Which orbitals give the best lower bound from a few operators: two C–N π bonds and one lone pair of cyanic acid

Cyanic acid (CHNO, SMILES OC#N). It lies in the xy plane. Bond lengths in Å: C–N 1.14. We keep 6 electrons in 5 localized RHF/cc-pVDZ orbitals, and freeze the other 16. Filled in the mean field: 1 = sp(N), 2 = π(C–N), 3 = πz(C–N). Empty: 4 = π*(C–N), 5 = πz*(C–N).

Let a_p and b_p remove an up and a down electron from orbital p, and E_pq = a_p†a_q + b_p†b_q. Then H = Σ h_pq E_pq + ½ Σ (pq|rs) (E_pq E_rs − δ_qr E_ps) is defined by these rounded integrals, with h_pq = h_qp and (pq|rs) = (qp|rs) = (rs|pq). Any others are set to zero. That can drop small repulsion integrals, apart from their mean field, which we add to h. With that and the rounding, this H is only a model of the active space. Energies are in millihartree.
h11 = −3256, h22 = −2935, h33 = −2970, h44 = −2493, h55 = −2428, h12 = −1, h24 = 386, h35 = 374
(11|11) = 761, (11|22) = 483, (11|33) = 498, (11|44) = 498, (11|55) = 478, (22|22) = 539, (22|33) = 498, (22|44) = 531, (22|55) = 486, (33|33) = 548, (33|44) = 495, (33|55) = 525, (44|44) = 557, (44|55) = 509, (55|55) = 547
(12|12) = 39, (13|13) = 43, (14|14) = 58, (15|15) = 53, (23|23) = 22, (24|24) = 150, (25|25) = 15, (34|34) = 15, (35|35) = 145, (45|45) = 21
(11|24) = −164, (11|35) = −162, (22|24) = −31, (22|35) = −26, (33|24) = −37, (33|35) = −42, (44|24) = −16, (44|35) = −15, (55|24) = −4, (55|35) = −2
(12|14) = −44, (13|15) = −44, (23|34) = −3, (23|45) = 19, (24|35) = 118, (25|34) = 15

E₀ is the lowest energy of this finite-basis H for 6 electrons with total spin 0. ⟨H⟩ is linear in the moments γ_pq = ⟨E_pq⟩ and Γ(pq|rs) = ⟨E_pq E_rs⟩ − δ_qr γ_ps, the spin-free one- and two-electron reduced density matrices (RDMs). As H is real, we can take the state to be real, with γ_pq = γ_qp and Γ(pq|rs) = Γ(rs|pq) = Γ(qp|sr). Minimizing ⟨H⟩ over all values of the moments that meet a chosen set of necessary conditions is a semidefinite program, and gives a lower bound (the variational 2-RDM method, or bootstrap).

Our operators are the excitations E_pq, the triplet excitations M_pq = √6 b_p†a_q, the singlet pairs S_pq = b_q a_p + b_p a_q, the triplet pairs T_pq = √6 a_q a_p, the hole pairs S† and T†, and c_p = √2 a_p and c†. The square roots only clear fractions. Averaging a state over all directions of its spin leaves γ and Γ unchanged, so we always do so, for trial states too. Then γ and Γ determine the averages of our operators' products. Normal ordering gives
⟨M_pq†M_rs⟩ = 3δ_pr γ_qs − Γ(qp|rs) − 2Γ(qs|rp)
⟨S_pq†S_rs⟩ = Γ(pr|qs) + Γ(ps|qr)
For holes, add 2δ_pq w_rs + 2δ_rs w_pq − δ_ps w_rq − δ_rq w_ps to each Γ(pq|rs), where w = δ − γ.

The N-representability conditions that we impose are:
- Sum rules, two for the number of electrons and one for the total spin: Σ γ_pp = 6, Σ_r Γ(pq|rr) = 5γ_pq and Σ_r Γ(pr|rq) = −γ_pq.
- Box bounds: 0 ≤ γ_pp ≤ 2, 0 ≤ Γ(pp|qq) ≤ 4, and any other γ is within ±1 and Γ within ±2.
- ⟨A†A⟩ ≥ 0 for each single operator A above.
- The square O†O has ⟨O†O⟩ ≥ 0 for every real combination O of the operators in a chosen basis, so that their moment matrix ⟨A†B⟩ is positive semidefinite. It has a block for each type of operator, and the constant 1 counts as type E. Complete blocks give the P (S, T), Q (S†, T†) and G (E, M) conditions.

This H is small enough to diagonalize, so we do that first. To make a trial state, we take the main kets of the exact lowest state, and optimize and round their amplitudes. This trial state, which we don't normalize, gives an upper bound. In its kets, pq creates the singlet pair a_p†b_q† + a_q†b_p†, and pp creates a_p†b_p†.
ψ = 200|11 22 33⟩ − 25|11 33 44⟩ − 24|11 22 55⟩ − 11|11 24 35⟩ + 7|11 44 55⟩ − 7|22 33 44⟩ − 6|22 33 55⟩ + 5|11 23 45⟩ + 3|11 22 35⟩ − 3|11 22 44⟩ − 3|11 33 55⟩
Its energy is U ≈ −10837.759, and its correlation energy, counted from its first ket, is 72. The orbitals hold 2.00, 1.95, 1.95, 0.05 and 0.05 electrons. By the gap we mean U minus the lower bound, and by a gain or loss a rise or fall of the lower bound. We also solve with complete blocks beforehand, and use that bound and E₀ to judge our progress and decide when to stop.

We start with these operators in the basis:
Complete blocks: E, T†
The bound is then −10889.5.

A complete block is the same condition in any orbitals, but a few operators are not, and nor are the box bounds. We add up to 16 operators in these orbitals, and then start again in atom-centred orbitals that span the same space. To set that budget, we made a first run in each set of orbitals, not shown here. Each could go past 15 operators while its gap was still large, but had to stop once it had 27 or more. They added 16 and 17 respectively. We took the smallest number, but at least 15. At each step we look for single operators or small groups that would rule out the current minimizer, and shortlist them, mainly by cheap estimates that use ψ. We try each candidate by solving again, and keep the one that raises the bound most per operator. Those that we show or work through are picked afterwards: the winner, and a sample that favours large gains and violations. Choices are made before rounding, and ties or very near ties are broken arbitrarily. Gains, losses and computed bounds follow from the rounded gaps, so a very small gain or loss shows as zero. Moments, matrix entries, weights and other diagnostics are each rounded from unrounded values, so they can disagree in the last digits, or show as zero when small. Numbers are computed in floating point unless they are called proved. Proved bounds are rounded outwards, and the windows between them come from the printed numbers, as do percentages. By the minimizer we mean the optimal moments, taken near their analytic centre if they aren't unique.

The dual solution is a certificate: it writes ⟨H⟩ as the bound plus nonnegative terms, such as weighted squares. A term's slack is its value in ψ, so the slacks add up to the gap and show where the bound, or ψ, falls short. In a tight certificate, an operator's square can therefore have a large weight only if the operator nearly annihilates ψ. A certificate's split into squares isn't unique, so squares that we quote in different places can come from different splits. If a square averages to −v at the minimizer, forcing it up to zero should raise the bound by about kv²/2, where k is its stiffness. A new operator often gains more than that, since it allows other squares too. One extra solve gives the stiffness of every square: 1/k = gᵀ(∇²Φ)⁻¹g, where g is the gradient of that average with respect to the independent moments, and Φ = −μ Σ log det is the interior-point solver's barrier, summed over the blocks and scalar inequalities, at the central path's point with μ = gap/200.

Step 1. The gap is 51.7. We try 22 candidates, and show 7.
Terms with most slack, taking at most one from each block: the square of E24 + 0.98 E35 + 0.57 E55 − 1.86 + … with weight 191 has 10.
The off-diagonal moments that lower the minimizer's energy most, relative to ψ, are Γ(24|24) = −0.47 (−0.25 in ψ; coefficient 150 in ⟨H⟩, counting every term with this moment), Γ(35|35) = −0.46 (−0.24 in ψ; coefficient 145 in ⟨H⟩) and Γ(14|14) = −0.35 (−0.07 in ψ; coefficient 58 in ⟨H⟩).
add | lowest eigenvector of the enlarged matrix | eigenvalue −v | eigenvector's square in ψ | k | kv²/2 | gain
M24, M35, M42, M53 | 0.7 M24 + 0.7 M35 − 0.2 M42 − 0.2 M53 | −0.72 | 0.16 | 33 | 8.6 | 28.2
M24, M42 | M24 − 0.2 M42 | −0.34 | 0.076 | 110 | 6.4 | 10.0
S11, S22, S44 | S44 + 0.2 S22 + 0.2 S11 | −0.34 | 0.11 | 180 | 10 | 12.5
S11†, S33†, S55† | 0.7 S33† + 0.6 S11† + 0.3 S55† | −0.37 | 0.11 | 130 | 8.9 | 15.7
S11†, S55† | S11† + 0.2 S55† | −0.13 | 0.10 | 480 | 4.1 | 6.4
S22†, S44† | S22† + 0.2 S44† | −0.23 | 0.051 | 280 | 7.4 | 9.1
S33†, S55† | S33† + 0.2 S55† | −0.22 | 0.050 | 290 | 7.0 | 8.7
We keep M24, M35, M42 and M53. To see why M35 and M53 go together, note that M35|11 22 55⟩ = −M53|11 22 33⟩. These kets have amplitudes −24 and 200 in ψ, so they cancel in M35 − 0.12 M53. Its square averages to 0.0060 in ψ, against 0.092 for M35 alone. The new certificate has M53 in the square of M35 + 0.93 M24 − 0.16 M53 − 0.15 M42, with weight 40, and its cross terms with M53 supply 38 of the coefficient 145 of Γ(35|35) in ⟨H⟩.

Step 2. The gap is 23.50. We try 22 candidates, and show 9.
Slack in each block or other part of the certificate, leaving out any that rounds to zero: single operators 0.8, E 21.8, M 0.2, T† 0.7.
(a) The minimizer has Γ(15|15) = −0.34 (−0.06 in ψ; coefficient 53 in ⟨H⟩) and Γ(14|14) = −0.34 (−0.07 in ψ; coefficient 58 in ⟨H⟩). For A = S11†, B = S44† and C = S55†,
⟨A†A⟩ = 4 − 4γ11 + 2Γ(11|11) = 0
⟨A†B⟩ = 2Γ(14|14) = −0.68, ⟨B†B⟩ = 4 − 4γ44 + 2Γ(44|44) = 3.76
⟨A†C⟩ = 2Γ(15|15) = −0.68, ⟨B†C⟩ = 2Γ(45|45) = 0.04, ⟨C†C⟩ = 4 − 4γ55 + 2Γ(55|55) = 3.76
So O = A + 0.2B + 0.2C has ⟨O†O⟩ = −0.24, against 0.22 in ψ.
Adding S11†, S44† and S55† would give the enlarged matrix the lowest eigenvalue −0.23, whose eigenvector's square has stiffness 280, which suggests a gain of 7.4. They gain 11.56.
(b) The minimizer has Γ(33|55) = 0.052 (0.024 in ψ) and Γ(35|35) = −0.30 (−0.24 in ψ; coefficient 145 in ⟨H⟩). For A = M35, B = M55 and C = M53,
⟨A†A⟩ = 3γ55 − 2Γ(33|55) − Γ(35|53) = 0.137
⟨A†B⟩ = −3Γ(35|55) = 0.065, ⟨B†B⟩ = 3γ55 − 3Γ(55|55) = 0.12
⟨A†C⟩ = −3Γ(35|35) = 0.885, ⟨B†C⟩ = 3γ35 − 3Γ(35|55) = 0.11, ⟨C†C⟩ = 3γ33 − 2Γ(33|55) − Γ(35|53) = 5.71
So O = A − 0.4B − 0.15C has ⟨O†O⟩ = −0.020, against 0.022 in ψ.
Adding M55 would give eigenvalue −0.019 and stiffness 900, so we expect 0.16. It gains 0.68.
Gains from other candidates: M15 and M51 → 2.23; M22 → 0.57; M33 → 0.72; S11, S22 and S44 → 2.23; S11†, S22† and S44† → 6.51; S11†, S33† and S55† → 6.16; S24† and S35† → 0.26.
We keep S11†, S44† and S55†. Note that S11†|22 33 55⟩ = S55†|11 22 33⟩. These kets have amplitudes −6 and 200 in ψ, so they cancel in S11† + 0.03 S55†. Its square averages to 0.0047 in ψ, against 0.0081 for S11† alone. The new certificate has S55† in the square of S11† + 0.07 S44† + 0.07 S55†, with weight 146, and its cross terms with S55† supply 40 of the coefficient 53 of Γ(15|15) in ⟨H⟩.

Step 3. The gap is 11.94. We try 22 candidates, and show 8.
Slack by part: E 9.8, M 0.2, S† 1.7, T† 0.2.
Terms with most slack: the square of E24 + E35 + 0.62 E55 − 2.06 + … with weight 194 has 2.0; the square of S11† + 0.07 S44† + 0.07 S55† with weight 146 has 1.7.
(a) The minimizer has Γ(25|25) = −0.20 (−0.03 in ψ; coefficient 15 in ⟨H⟩) and Γ(34|34) = −0.20 (−0.03 in ψ; coefficient 15 in ⟨H⟩). For A = S22†, B = S33†, C = S44† and D = S55†,
⟨A†A⟩ = 4 − 4γ22 + 2Γ(22|22) = 0.09
⟨A†B⟩ = 2Γ(23|23) = 0.054, ⟨B†B⟩ = 4 − 4γ33 + 2Γ(33|33) = 0.08
⟨A†C⟩ = 2Γ(24|24) = −0.59, ⟨B†C⟩ = 2Γ(34|34) = −0.40, ⟨C†C⟩ = 4 − 4γ44 + 2Γ(44|44) = 3.81
⟨A†D⟩ = 2Γ(25|25) = −0.40, ⟨B†D⟩ = 2Γ(35|35) = −0.57, ⟨C†D⟩ = 2Γ(45|45) = 0.05, ⟨D†D⟩ = 4 − 4γ55 + 2Γ(55|55) = 3.81
So O = A + B + 0.2C + 0.2D has ⟨O†O⟩ = −0.20, against 0.031 in ψ.
Adding S22† and S33† would give eigenvalue −0.14 and stiffness 120, so we expect 1.2. They gain 3.39, and separately they gain 0.96 and 0.85.
(b) The minimizer has Γ(34|34) = −0.20 (−0.03 in ψ; coefficient 15 in ⟨H⟩) and Γ(35|35) = −0.29 (−0.24 in ψ; coefficient 145 in ⟨H⟩). For A = S33†, B = S55† and C = S44†,
⟨A†A⟩ = 4 − 4γ33 + 2Γ(33|33) = 0.082
⟨A†B⟩ = 2Γ(35|35) = −0.57, ⟨B†B⟩ = 4 − 4γ55 + 2Γ(55|55) = 3.81
⟨A†C⟩ = 2Γ(34|34) = −0.40, ⟨B†C⟩ = 2Γ(45|45) = 0.05, ⟨C†C⟩ = 4 − 4γ44 + 2Γ(44|44) = 3.81
So O = A + 0.15B + 0.1C has ⟨O†O⟩ = −0.044, against 0.033 in ψ.
Adding S33† would give eigenvalue −0.073 and stiffness 140, so we expect 0.37. It gains 0.85.
Gains from other candidates: M11 → 1.07; M34 and M43 → 0.10; M55 → 0.36; S22, S33 and S55 → 0.22; S22† → 0.96; S24† → 0.37.
We keep S22† and S33†. Since S22† puts an electron into the nearly full π(C–N), it nearly annihilates ψ, and its square averages to only 0.065 there. The new certificate has S22† in the square of S11† + 0.43 S22† + 0.34 S33† + 0.13 S55† + …, with weight 57, and its cross terms with S22† supply 12 of the coefficient 15 of Γ(25|25) in ⟨H⟩.

Step 4. The gap is 8.55. We try 19 candidates, and show 9.
Slack by part: E 6.9, M 0.1, S† 1.3, T† 0.3.
Terms with most slack: the square of E24 + 0.99 E35 + 0.7 E55 − 2.35 + … with weight 194 has 2.0; the square of S11† + 0.33 S22† + 0.31 S33† + 0.13 S44† + … with weight 78 has 1.3.
(a) The minimizer has Γ(15|15) = −0.123 (−0.06 in ψ; coefficient 53 in ⟨H⟩), Γ(35|35) = −0.253 (−0.236 in ψ; coefficient 145 in ⟨H⟩), Γ(11|11) = 1.98, Γ(13|13) = 0.02, Γ(33|33) = 1.92 and Γ(55|55) = 0.032. For O = S55 + 0.13 S33 + 0.06 S11,
⟨O†O⟩ = 2Γ(55|55) + 0.0338Γ(33|33) + 0.0072Γ(11|11) + 0.52Γ(35|35) + 0.24Γ(15|15) + 0.0312Γ(13|13) = 0.0640 + 0.0649 + 0.0143 − 0.1316 − 0.0295 + 0.0006 = −0.0173, against 0.0071 in ψ.
Adding S11, S33 and S55 would give eigenvalue −0.016 and stiffness 860, so we expect 0.11. They gain 0.13. The new minimizer satisfies this square mainly by moving Γ(55|55) from 0.0321 to 0.0384.
(b) The minimizer has Γ(13|51) = −0.007 (−0.025 in ψ; coefficient −88 in ⟨H⟩) and γ11 = 1.983 (1.996 in ψ). For A = M11, B = M35 and C = M53,
⟨A†A⟩ = 3γ11 − 3Γ(11|11) = 0
⟨A†B⟩ = −Γ(11|35) − 2Γ(13|51) = −0.023, ⟨B†B⟩ = 3γ55 − 2Γ(33|55) − Γ(35|53) = 0.102
⟨A†C⟩ = −Γ(11|35) − 2Γ(13|51) = −0.02, ⟨B†C⟩ = −3Γ(35|35) = 0.76, ⟨C†C⟩ = 3γ33 − 2Γ(33|55) − Γ(35|53) = 5.74
So O = A + 0.9B − 0.1C has ⟨O†O⟩ = −0.034, against 0.0054 in ψ.
Adding M11 would give eigenvalue −0.028 and stiffness 4900, so we expect 1.9. It gains 2.59.
Gains from other candidates: M13, M15 and M31 → 0.48; M22 → 0.13; M33 → 0.22; S11, S22 and S44 → 0.14; S24† → 0.98; S24† and S35† → 2.96; S35† → 0.98.
We keep M11, which flips the spin in sp(N). The new certificate has M11 in the square of M11 + 0.67 M35 + 0.66 M24 − 0.1 M53 + …, with weight 77, and its cross terms with M11 supply −87 of the coefficient −324 of Γ(11|35) in ⟨H⟩.

Step 5. The gap is 5.96. We try 22 candidates, and show 7.
Slack by part: E 5.2, M 0.1, S† 0.5, T† 0.2.
Terms with most slack: the square of E24 + 0.99 E35 + 0.51 E55 − 1.55 + … with weight 193 has 1.7; the square of S11† + 0.25 S33† + 0.24 S22† + 0.09 S44† + … with weight 142 has 0.5.
add | eigenvector | −v | in ψ | k | kv²/2 | gain
M12, M14, M21 | 0.7 M14 + 0.5 M12 + 0.3 M21 + 0.3 M35 + … | −0.018 | 0.015 | 430 | 0.07 | 0.13
M44 | 0.7 M24 + 0.6 M11 + 0.4 M35 − 0.1 M44 + … | −0.0013 | 0.0017 | 9900 | 0.01 | 0.04
M55 | 0.9 M35 + 0.3 M11 − 0.2 M55 − 0.1 M53 + … | −0.0023 | 0.0055 | 1900 | 0.01 | 0.04
S33, S44, S55 | 0.9 S55 + 0.3 S44 + 0.1 S33 | −0.014 | 0.019 | 900 | 0.09 | 0.10
S24† | 0.8 S11† − 0.5 S24† + 0.2 S22† + 0.06 S44† + … | −0.023 | 0.011 | 1200 | 0.32 | 0.59
S24†, S35† | 0.8 S11† − 0.5 S35† − 0.4 S24† + 0.1 S33† + … | −0.043 | 0.012 | 1100 | 1.0 | 1.55
S35† | 0.8 S11† − 0.5 S35† + 0.2 S33† − 0.1 S22† + … | −0.024 | 0.011 | 1200 | 0.35 | 0.58
We keep S24† and S35†. Since S35† puts an electron into the nearly full πz(C–N), it nearly annihilates ψ, and its square averages to only 0.036 there. The new certificate has S35† in the square of S11† + 0.32 S33† + 0.3 S22† − 0.18 S35† + …, with weight 107, and its cross terms with S35† supply −78 of the coefficient −88 of Γ(13|15) in ⟨H⟩.

Step 6. The gap is 4.41. We try 22 candidates, and show 6.
add | eigenvector | −v | in ψ | k | kv²/2 | gain
M25, M34, M43, M52 | 0.8 M25 + 0.6 M34 − 0.09 M43 − 0.08 M52 | −0.027 | 0.0077 | 520 | 0.19 | 0.29
M25, M43 | M25 − 0.08 M43 | −0.0094 | 0.0059 | 1000 | 0.04 | 0.04
M33 | 0.9 M35 − 0.4 M24 + 0.2 M33 − 0.1 M53 + … | −0.0024 | 0.0078 | 870 | <0.01 | 0.00
M44 | 0.7 M35 − 0.7 M24 + 0.1 M44 − 0.09 M53 + … | −0.0015 | 0.0065 | 820 | <0.01 | 0.00
S22, S33, S44, S55 | 0.7 S55 + 0.7 S44 + 0.1 S22 + 0.1 S33 | −0.066 | 0.013 | 420 | 0.91 | 0.80
S22, S44, S55 | 0.9 S44 + 0.4 S55 + 0.1 S22 | −0.022 | 0.027 | 870 | 0.21 | 0.22
We keep S22, S33, S44 and S55. Note that S55|11 22 55⟩ = S33|11 22 33⟩. These kets have amplitudes −24 and 200 in ψ, so they cancel in S55 + 0.12 S33. Its square averages to 0.0059 in ψ, against 0.064 for S55 alone. The new certificate has S33 in the square of S55 + 0.89 S44 + 0.15 S33 + 0.14 S22, with weight 11, and its cross terms with S33 supply 5.7 of the coefficient 15 of Γ(34|34) in ⟨H⟩.

With 16 operators added, the bound is −10841.37 and the gap is 3.61.

The sum-of-squares certificate for the conditions that we chose, rounded to rational numbers and verified in exact arithmetic, proves E₀ ≥ −10841.37. These are some of its main squares:
weight | operator | slack
260 | E24 + 0.52 E35 + 0.38 E55 − 1.1 + … | 1.15
185 | E35 + 0.26 E44 + 0.24 E22 − 0.66 + … | 0.56
20 | M24 + 0.98 M35 − 0.15 M42 − 0.15 M53 | 0.04
The sum E22 + E44 counts the electrons in π(C–N) and π*(C–N) together, and that number fluctuates much less than its parts: its variance is 0.0063 in ψ, against 0.086 for E44 alone.

With the trial state, we have proved −10841.37 ≤ E₀ ≤ −10837.75, a window of 3.62, or 5.0% of ψ's correlation energy. Our earlier diagonalization gave E₀ ≈ −10838.30, so the lower bound is off by 3.07 and the upper by 0.55.

Now take atom-centred orbitals. In terms of the first set of orbitals χ, they are:
1 = sp(N) ≈ χ1
2 = p(C) ≈ 0.68χ2 + 0.73χ4
3 = p(N) ≈ 0.73χ2 − 0.68χ4
4 = pz(C) ≈ 0.65χ3 + 0.76χ5
5 = pz(N) ≈ 0.76χ3 − 0.65χ5
The integrals are rounded afresh, so E₀ may change a little:
h11 = −3256, h22 = −2317, h33 = −3114, h44 = −2291, h55 = −3108, h12 = −1, h13 = −1, h23 = −197, h45 = −214
(11|11) = 761, (11|22) = 328, (11|33) = 654, (11|44) = 326, (11|55) = 650, (22|22) = 643, (22|33) = 389, (22|44) = 576, (22|55) = 378, (33|33) = 736, (33|44) = 377, (33|55) = 657, (44|44) = 640, (44|55) = 388, (55|55) = 728
(12|12) = 5, (13|13) = 92, (14|14) = 5, (15|15) = 91, (23|23) = 8, (24|24) = 33, (35|35) = 37, (45|45) = 9
(11|23) = −18, (11|45) = −14, (22|23) = −4, (22|45) = −3, (33|23) = −8, (33|45) = −4, (44|23) = −5, (44|45) = −3, (55|23) = −7, (55|45) = −4
(12|13) = −12, (14|15) = −12, (23|45) = 6, (24|35) = 6

As before, we first diagonalize H, solve with complete blocks, and make a trial state:
ψ = 50|11 23 45⟩ + 44|11 23 55⟩ + 42|11 22 55⟩ + 41|11 33 45⟩ + 38|11 33 44⟩ + 31|11 22 45⟩ + 30|11 23 44⟩ + 26|11 33 55⟩ + 14|11 22 44⟩ + 4|11 24 35⟩ − 4|22 33 55⟩ − 4|33 44 55⟩ − 3|22 33 45⟩ − 3|23 44 55⟩ − 2|11 22 33⟩ − 2|11 44 55⟩ − |22 33 44⟩
Its energy is U ≈ −10839.716, and its correlation energy, counted from the determinant of its most occupied natural orbitals, is 73. The orbitals hold 1.99, 0.94, 1.07, 0.88 and 1.12 electrons.

With the same starting basis, the bound is −10910.9.

Step 1. The gap is 71.2. We try 22 candidates, and show 9.
Slack by part: single operators 1, E 69, T† 1.
(a) The minimizer has Γ(13|13) = −0.19 (−0.03 in ψ; coefficient 92 in ⟨H⟩), Γ(15|15) = −0.18 (−0.03 in ψ; coefficient 91 in ⟨H⟩), Γ(35|35) = −0.15 (−0.01 in ψ; coefficient 37 in ⟨H⟩), γ11 = 1.96, γ33 = 1.08, γ55 = 1.12, Γ(11|11) = 1.92, Γ(33|33) = 0.35 and Γ(55|55) = 0.40. For O = S11† + 0.7 S33† + 0.7 S55†,
⟨O†O⟩ = [4 − 4γ11 + 2Γ(11|11)] + 0.49[4 − 4γ33 + 2Γ(33|33)] + 0.49[4 − 4γ55 + 2Γ(55|55)] + 2.8Γ(13|13) + 2.8Γ(15|15) + 1.96Γ(35|35) = 0.00 + 0.19 + 0.16 − 0.53 − 0.50 − 0.29 = −0.97, against 0.42 in ψ.
Adding S11†, S33† and S55† would give eigenvalue −0.50 and stiffness 96, so we expect 12. They gain 19.4.
(b) The minimizer has Γ(23|23) = −0.04 (0.34 in ψ; coefficient 8 in ⟨H⟩), γ22 = 0.95, γ23 = 0.91, Γ(22|22) = 0.20, Γ(22|23) = 0.42, Γ(22|33) = 0.76 and Γ(23|32) = 0.70. For O = M32 + 0.9 M22 − 0.9 M23,
⟨O†O⟩ = [3γ22 − 2Γ(22|33) − Γ(23|32)] + 0.81[3γ22 − 3Γ(22|22)] + 0.81[3γ33 − 2Γ(22|33) − Γ(23|32)] − 5.4Γ(22|23) + 5.4Γ(23|23) − 1.62[3γ23 − 3Γ(22|23)] = 0.63 + 1.82 + 0.83 − 2.27 − 0.22 − 2.38 = −1.59, against 0.59 in ψ.
Adding M22, M23 and M32 would give eigenvalue −0.63 and stiffness 51, so we expect 10. They gain 17.0.
(c) The minimizer has Γ(33|33) = 0.345 (0.45 in ψ), γ23 = 0.913, γ33 = 1.076 and Γ(23|33) = 0.506. For O = S33† + 0.5 S23†,
⟨O†O⟩ = [4 − 4γ33 + 2Γ(33|33)] + 0.25[2 − γ22 − γ33 + Γ(22|33) + Γ(23|32)] + [2Γ(23|33) − 2γ23] = 0.386 + 0.359 − 0.814 = −0.069, against 0.083 in ψ.
Adding S23† and S33† would give eigenvalue −0.056 and stiffness 870, so we expect 1.4. They gain 0.8.
Gains from other candidates: M44, M45 and M54 → 16.9; S22, S23 and S33 → 15.0; S11† and S23† → 4.7; S11† and S33† → 10.5; S11† and S55† → 10.3; S45† and S55† → 1.2.
We keep S11†, S33† and S55†. Note that S11†|22 33 45⟩ = S33†|11 22 45⟩. These kets have amplitudes −3 and 31 in ψ, so they cancel in S11† + 0.097 S33†. Its square averages to 0.0059 in ψ, against 0.011 for S11† alone. The new certificate has S33† in the square of S11† + 0.13 S55† + 0.13 S33†, with weight 220, and its cross terms with S33† supply 15 of the coefficient 37 of Γ(35|35) in ⟨H⟩.

Step 2. The gap is 51.8. We try 22 candidates, and show 11.
Slack by part: E 50, S† 1, T† 1.
Terms with most slack: the square of E44 + 0.98 E22 − 0.35 E45 − 1.02 + … with weight 201 has 17.
(a) The minimizer has Γ(45|45) = −0.02 (0.35 in ψ; coefficient 9 in ⟨H⟩), Γ(44|44) = 0.16, Γ(44|45) = 0.39, Γ(44|55) = 0.73, Γ(45|54) = 0.72, Γ(45|55) = 0.53 and Γ(55|55) = 0.39. For O = S44 − 0.9 S45 + 0.8 S55,
⟨O†O⟩ = 2Γ(44|44) + 0.81[Γ(44|55) + Γ(45|54)] + 1.28Γ(55|55) − 3.6Γ(44|45) + 3.2Γ(45|45) − 2.88Γ(45|55) = 0.32 + 1.17 + 0.50 − 1.40 − 0.06 − 1.53 = −1.00, against 0.31 in ψ.
Adding S44, S45 and S55 would give eigenvalue −0.42 and stiffness 110, so we expect 10. They gain 12.2.
(b) The minimizer has Γ(23|23) = −0.02 (0.34 in ψ; coefficient 8 in ⟨H⟩). For A = S33†, B = S22† and C = S23†,
⟨A†A⟩ = 4 − 4γ33 + 2Γ(33|33) = 0.40
⟨A†B⟩ = 2Γ(23|23) = −0.04, ⟨B†B⟩ = 4 − 4γ22 + 2Γ(22|22) = 0.66
⟨A†C⟩ = −2γ23 + 2Γ(23|33) = −0.84, ⟨B†C⟩ = −2γ23 + 2Γ(22|23) = −1.01, ⟨C†C⟩ = 2 − γ22 − γ33 + Γ(22|33) + Γ(23|32) = 1.46
So O = A + 0.9B + 0.9C has ⟨O†O⟩ = −1.1, against 0.38 in ψ.
Adding S22† and S23† would give eigenvalue −0.42 and stiffness 120, so we expect 11. They gain 14.8, and separately they gain 0.7 and 1.4.
Gains from other candidates: M22, M23 and M32 → 17.0; M22 and M32 → 3.7; M32 and M33 → 3.3; M44, M45 and M54 → 16.8; M44 and M54 → 4.6; S22 and S23 → 1.6; S23† → 1.4; S44† and S45† → 14.5; S45† → 1.8.
We keep S22† and S23†. The operator S23† + 1.1 S33† puts an electron into the bonding combination of p(C) and p(N), φ2 + 1.1φ3 (where φ_p is orbital p), which already holds 1.95 electrons. So its square averages to only 0.10 in ψ, against 1.2 for S23† alone. The new certificate has S23† in the square of S23† + 0.78 S33† + 0.68 S22† + 0.12 S11† + …, with weight 35, and its cross terms with S23† supply −207 of the coefficient −394 of γ23 in ⟨H⟩.

Step 3. The gap is 37.0. We try 22 candidates, and show 12.
Slack by part: single operators 0.2, E 35.1, S† 1.1, T† 0.6.
Terms with most slack: the square of E44 + 0.76 E22 − 0.53 E55 − 0.48 E45 + … with weight 151 has 12.
(a) The minimizer has Γ(44|44) = 0.209 (0.29 in ψ), Γ(44|45) = 0.404, Γ(44|55) = 0.70 and Γ(45|54) = 0.69. For O = S44 − 0.6 S45,
⟨O†O⟩ = 2Γ(44|44) + 0.36[Γ(44|55) + Γ(45|54)] − 2.4Γ(44|45) = 0.418 + 0.500 − 0.970 = −0.052, against 0.041 in ψ.
Adding S44 and S45 would give eigenvalue −0.037 and stiffness 1300, so we expect 0.9. They gain 0.8.
(b) The minimizer has Γ(45|45) = 0.04 (0.35 in ψ; coefficient 9 in ⟨H⟩), γ44 = 0.90, γ45 = 0.93, γ55 = 1.11, Γ(45|55) = 0.53 and Γ(55|55) = 0.43. For O = M54 − M55 − 0.9 M45,
⟨O†O⟩ = [3γ44 − 2Γ(44|55) − Γ(45|54)] + [3γ55 − 3Γ(55|55)] + 0.81[3γ55 − 2Γ(44|55) − Γ(45|54)] − 2[3γ45 − 3Γ(45|55)] + 5.4Γ(45|45) − 5.4Γ(45|55) = 0.61 + 2.04 + 1.00 − 2.40 + 0.22 − 2.86 = −1.39, against 0.45 in ψ.
Adding M45, M54 and M55 would give eigenvalue −0.50 and stiffness 69, so we expect 8.6. They gain 18.7.
(c) The minimizer has Γ(45|45) = 0.04 (0.35 in ψ; coefficient 9 in ⟨H⟩). For A = S45†, B = S55† and C = S44†,
⟨A†A⟩ = 2 − γ44 − γ55 + Γ(44|55) + Γ(45|54) = 1.39
⟨A†B⟩ = −2γ45 + 2Γ(45|55) = −0.79, ⟨B†B⟩ = 4 − 4γ55 + 2Γ(55|55) = 0.42
⟨A†C⟩ = −2γ45 + 2Γ(44|45) = −1.05, ⟨B†C⟩ = 2Γ(45|45) = 0.08, ⟨C†C⟩ = 4 − 4γ44 + 2Γ(44|44) = 0.84
So O = A + B + 0.9C has ⟨O†O⟩ = −0.84, against 0.29 in ψ.
Adding S44† and S45† would give eigenvalue −0.34 and stiffness 120, so we expect 6.9. They gain 13.8, and separately they gain 0.9 and 0.8.
Gains from other candidates: M22 and M32 → 0.4; M42, M43 and M52 → 3.2; M43, M52 and M53 → 3.7; M44, M45 and M54 → 18.1; M44 and M54 → 3.8; S22, S23 and S33 → 1.1; S44, S45 and S55 → 10.9; S44† → 0.9; S45† → 0.8.
We keep S44† and S45†. The operator S45† + 0.9 S44† puts an electron into the bonding combination of pz(N) and pz(C), φ5 + 0.9φ4, which already holds 1.95 electrons. So its square averages to only 0.082 in ψ, against 1.2 for S45† alone. The new certificate has S45† in the square of S45† + 0.8 S55† + 0.63 S44† + 0.21 S23† + …, with weight 40, and its cross terms with S45† supply −226 of the coefficient −428 of γ45 in ⟨H⟩.

Step 4. The gap is 23.21. We try 22 candidates, and show 6.
Slack by part: single operators 0.2, E 21.2, S† 1.3, T† 0.5.
Off the diagonal, the energy is lowered most by Γ(35|53) = −0.68 (−0.59 in ψ; coefficient 37 in ⟨H⟩), Γ(24|42) = −0.49 (−0.41 in ψ; coefficient 33 in ⟨H⟩) and Γ(23|45) = 0.61 (0.74 in ψ; coefficient 12 in ⟨H⟩).
add | eigenvector | −v | in ψ | k | kv²/2 | gain
M23, M44, M54 | 0.8 M54 + 0.5 M44 − 0.3 M23 | −0.16 | 0.11 | 410 | 5.2 | 6.67
M24, M25, M34 | 0.7 M24 − 0.5 M25 + 0.5 M34 | −0.13 | 0.046 | 260 | 2.2 | 1.78
S22, S23, S33 | 0.7 S23 − 0.5 S22 − 0.5 S33 | −0.10 | 0.009 | 570 | 2.9 | 1.73
S44, S45, S55 | 0.7 S45 − 0.6 S44 − 0.4 S55 | −0.10 | 0.011 | 580 | 2.9 | 1.78
S24†, S25†, S35† | 0.6 S25† + 0.6 S35† + 0.5 S24† | −0.20 | 0.048 | 450 | 9.0 | 14.88
S24†, S34†, S35† | 0.6 S34† + 0.6 S35† + 0.5 S24† | −0.20 | 0.046 | 480 | 10 | 15.03
We keep S24†, S34† and S35†. The operator S34† + 1.1 S35† puts an electron into the bonding combination of pz(C) and pz(N), φ4 + 1.1φ5, which already holds 1.95 electrons. So its square averages to only 0.062 in ψ, against 0.62 for S34† alone. The new certificate has S34† in the square of S34† + 0.77 S35† + 0.58 S24†, with weight 78, and its cross terms with S34† supply −120 of the coefficient −428 of γ45 in ⟨H⟩.

Step 5. The gap is 8.18. We try 22 candidates, and show 9.
Slack by part: single operators 0.2, E 5.0, S† 2.3, T† 0.7.
Off the diagonal, the energy is lowered most by Γ(13|13) = −0.039 (−0.030 in ψ; coefficient 92 in ⟨H⟩), Γ(35|53) = −0.610 (−0.592 in ψ; coefficient 37 in ⟨H⟩) and Γ(24|42) = −0.422 (−0.406 in ψ; coefficient 33 in ⟨H⟩).
add | eigenvector | −v | in ψ | k | kv²/2 | gain
M22, M33 | 0.7 M22 + 0.7 M33 | −0.015 | 0.0079 | 1300 | 0.15 | 0.24
M24, M25, M35 | 0.8 M24 + 0.6 M35 − 0.2 M25 | −0.089 | 0.035 | 270 | 1.1 | 0.83
M24, M35 | 0.7 M24 + 0.7 M35 | −0.069 | 0.030 | 230 | 0.55 | 0.49
M42, M52, M53 | 0.8 M53 + 0.6 M42 − 0.3 M52 | −0.089 | 0.037 | 280 | 1.1 | 0.88
M45, M54, M55 | 0.7 M55 − 0.6 M54 + 0.4 M45 | −0.055 | 0.010 | 760 | 1.1 | 1.40
S25, S34 | 0.7 S34 − 0.7 S25 | −0.057 | 0.019 | 360 | 0.58 | 0.59
S44, S45 | 0.8 S44 − 0.6 S45 | −0.024 | 0.024 | 2100 | 0.60 | 0.45
S44, S45, S55 | 0.7 S45 − 0.7 S44 − 0.3 S55 | −0.048 | 0.0094 | 1400 | 1.6 | 1.05
S25† | 0.8 S25† − 0.4 S34† + 0.3 S35† + 0.3 S24† | −0.085 | 0.013 | 420 | 1.5 | 2.23
We keep S25†, which puts a singlet pair into p(C) and pz(N). The operator S25† + 0.9 S24† puts an electron into the bonding combination of pz(N) and pz(C), φ5 + 0.9φ4, which already holds 1.95 electrons. So its square averages to only 0.048 in ψ, against 0.57 for S25† alone. The new certificate has S25† in the square of S25† + 0.71 S35† + 0.57 S24† + …, with weight 44, and its cross terms with S25† supply −62 of the coefficient −394 of γ23 in ⟨H⟩.

In tables, O combines the new operators, and perhaps some already in the basis, so that its square has a negative average at the minimizer.

Steps 6 and 7, showing only what we keep:
step | gap | add | O | ⟨O†O⟩ | in ψ | gain
6 | 5.95 | S14†, S15† | S15† + 0.8 S14† | −0.013 | 0.0002 | 0.32
7 | 5.63 | S12†, S13† | S13† + 0.8 S12† | −0.011 | 0.0005 | 0.27

At step 6 we also tried adding many operators at once and pruning them, but got no better small group. With 15 operators added, the bound is −10845.08 and the gap is 5.36. We stop here, because our budget has room for only 1 more operator, and we find no candidate that fits.

The sum-of-squares certificate for the conditions that we chose, rounded to rational numbers and verified in exact arithmetic, proves E₀ ≥ −10845.08. These are some of its main squares:
weight | operator | slack
195 | E44 + 0.8 E22 + 0.43 E54 − 1.08 + … | 1.0
44 | S45† + 0.84 S55† + 0.55 S44† + 0.07 S33† + … | 0.4
19 | T34† − T25† + 0.04 T35† + … | 0.3

With the trial state, we have proved −10845.08 ≤ E₀ ≤ −10839.71, a window of 5.37, or 7.4% of ψ's correlation energy. Our earlier diagonalization gave E₀ ≈ −10839.96, so the lower bound is off by 5.12 and the upper by 0.25.

Each set of orbitals has its own trial state, and complete blocks would leave them gaps of 2.784 and 2.502. So to compare them, we give how far each gap is above that:
operators added, at most | localized orbitals | atom-centred orbitals
0 | 48.9 | 68.7
3 | 48.9 | 49.3
6 | 20.72 | 34.5
10 | 3.18 | 5.68
13 | 1.63 | 3.13
16 | 0.83 | 2.86
The search in atom-centred orbitals stopped at 15 operators, so its column can't improve beyond that.